Classical Heisenberg spins on the square lattice of alternating rows, with J₁, J₁′, J₁″, J₂ and J₃″

The infinite square lattice of alternating rows consists of the integer points (x, y), of type A for even y and B for odd y, with metric R² = x² + y². Each site has a classical unit vector S in three dimensions, and H = Σ J Sᵢ·Sⱼ, counting each pair once, with couplings labelled by symmetry class.

class | R² | example | pairs per site
1 | 1 | (0,0) to (0,1), A–B | 1
1′ | 1 | (0,0) to (1,0), A–A | 1/2
1″ | 1 | (0,1) to (1,1), B–B | 1/2
2 | 2 | (0,0) to (1,1), A–B | 2
3″ | 4 | (0,−1) to (0,1), B–B, ends share 1 class-1 neighbour | 1/2

Bound the ground-state energy per site, E₀, for (J₁, J₁′, J₁″, J₂, J₃″) = (−6, 2, 6, −1, 2), (−5, 5, 5, 5, 4), (12, −10, −11, 3, 2) and (3, 3, 3, 1, 1).

The Luttinger–Tisza method relaxes |S| = 1 on every site to ⟨|S|²⟩ = 1 on average. The energy is then a quadratic form in Fourier modes, so E₀ ≥ min λ(k), where λ is the lowest eigenvalue of Λ = ½ Σ J e^(ik·r), summed over the separations r from one sublattice to another. Here k·r = ux + vy, and the sublattices are those of (0,0) and (0,1). The nonzero upper entries are
Λ₁₁ = J₁′ cos u
Λ₁₂ = J₁ cos v + 2J₂ cos u cos v
Λ₂₂ = J₁″ cos u + J₃″ cos 2v

Symmetric points of the zone, with some exact eigenvalues, are:
k₁ = (0°, 0°)
k₂ = (0°, 90°): J₁″ − J₃″, J₁′
k₃ = (180°, 0°)
k₄ = (180°, 90°): −J₁″ − J₃″, −J₁′

For (−6, 2, 6, −1, 2), in terms of each class's mean C = ⟨Sᵢ·Sⱼ⟩, the energy per site is E = −6C₁ + C₁′ + 3C₁″ − 2C₂ + C₃″ ≥ −13. A squared sum of the spins a, b, c, … of a cluster is never negative, and averaging it over the cluster's symmetry images constrains these means. Brackets give the classes of its pairs.
On the straight row a (0,−1), b (0,0), c (0,1) [ab, bc in class 1; ac in 3″], ⟨|2b − a − c|²⟩ = 6 − 8C₁ + 2C₃″, so L₁ = 3 − 4C₁ + C₃″ ≥ 0.
On the square a (0,0), b (1,0), c (0,1), d (1,1) [ac, bd in 1; ab in 1′; cd in 1″; ad, bc in 2], ⟨|a + b − c − d|²⟩ = 4 − 4C₁ + 2C₁′ + 2C₁″ − 4C₂, so L₂ = 2 − 2C₁ + C₁′ + C₁″ − 2C₂ ≥ 0. So E + 7 = L₁ + L₂ + 2(1 + C₁″) ≥ 0.
In floating point, λ = −3.5440, 2, −7.1231, −8 at the symmetric points. The least found is −8, at k₄. That is weaker than the bound so far. The eigenvector at (180°, 90°) would need |S|² = (0, 2) on the sublattices.
Lyons and Kaplan fix ⟨|S|²⟩ on each type of site, so a shift of Λ’s diagonal that sums to zero costs unit spins nothing. Adding −1 on A and 1 on B lifts the least λ to −7, at k₃ and k₄.
Collinear spins at azimuth k·r + φ on the site at r (one φ for each sublattice), with k = (180°, 0°), φ = (0°, 0°), all at polar angle 90° (as whenever none is given), have C = (1, −1, −1, −1, 1) and E = −7. So E₀ = −7. Relative to the size of the upper bound, the gaps were 86% (bonds) and 0 (squares).

For (−5, 5, 5, 5, 4), E = −5C₁ + (5/2)C₁′ + (5/2)C₁″ + 10C₂ + 2C₃″ ≥ −22.
On (0,−1), (1,0), (0,1) [ab, bc in 2; ac in 3″], ⟨|a + 2b + c|²⟩ = 6 + 8C₂ + 2C₃″, so L₃ = 3 + 4C₂ + C₃″ ≥ 0. So E + 18 = (5/4)L₁ + (3/4)L₃ + (5/2)(1 + C₁′) + (5/2)(1 + C₁″) + 7(1 + C₂) ≥ 0.
Here λ = 1.6148, 1, −18.1327, −9 at the symmetric points. The least found is −18.1327, at k₃. That is weaker than the bound so far. The eigenvector at (180°, 0°) would need |S|² = (1.13, 0.87) on the sublattices.
Adding 2 on A and −2 on B lifts the least λ to −18, at k₃.
Collinear spins with k = (180°, 0°), φ = (0°, 0°) have C = (1, −1, −1, −1, 1) and E = −18. So E₀ = −18. The gaps were 22% (bonds) and 0 (squares).

For (12, −10, −11, 3, 2), E = 12C₁ − 5C₁′ − (11/2)C₁″ + 6C₂ + C₃″ ≥ −59/2. Better, E + 55/2 = L₃ + 12(1 + C₁) + 5(1 − C₁′) + (11/2)(1 − C₁″) + 2(1 + C₂) ≥ 0.
Here λ = −27.5069, −13, 5.3153, 9 at the symmetric points. The least found is −27.5069, at k₁. That is weaker than the bound so far.
Adding 1/2 on A and −1/2 on B lifts the least λ to −55/2, at k₁.
Collinear spins with k = (0°, 0°), φ = (0°, 180°) have C = (−1, 1, 1, −1, 1) and E = −55/2. So E₀ = −55/2. The gaps were 7.3% (bonds) and 0 (squares).

For (3, 3, 3, 1, 1), E = 3C₁ + (3/2)C₁′ + (3/2)C₁″ + 2C₂ + (1/2)C₃″ ≥ −17/2.
On the sites of L₃, L₄ = ⟨|a − b + c|²⟩ = 3 − 4C₂ + 2C₃″ ≥ 0.
On the sites of L₂, ⟨|a + b + c + d|²⟩ = 4 + 4C₁ + 2C₁′ + 2C₁″ + 4C₂, so L₅ = 2 + 2C₁ + C₁′ + C₁″ + 2C₂ ≥ 0. So E + 15/4 = (1/4)L₄ + (3/2)L₅ ≥ 0.
Here λ = −1.5249, 2, −3.6180, −4 at the symmetric points. The least found is −4, at k₄. That is weaker than the bound so far. The eigenvector at (180°, 90°) would need |S|² = (0, 2) on the sublattices.
Adding −1/4 on A and 1/4 on B lifts the least λ to −15/4, at k₃ and k₄.
Coplanar spins with k = (180°, 60°), φ = (0°, 180°) have C = (−1/2, −1, −1, 1/2, −1/2) and E = −15/4. So E₀ = −15/4. The gaps were 127% (bonds) and 0 (squares).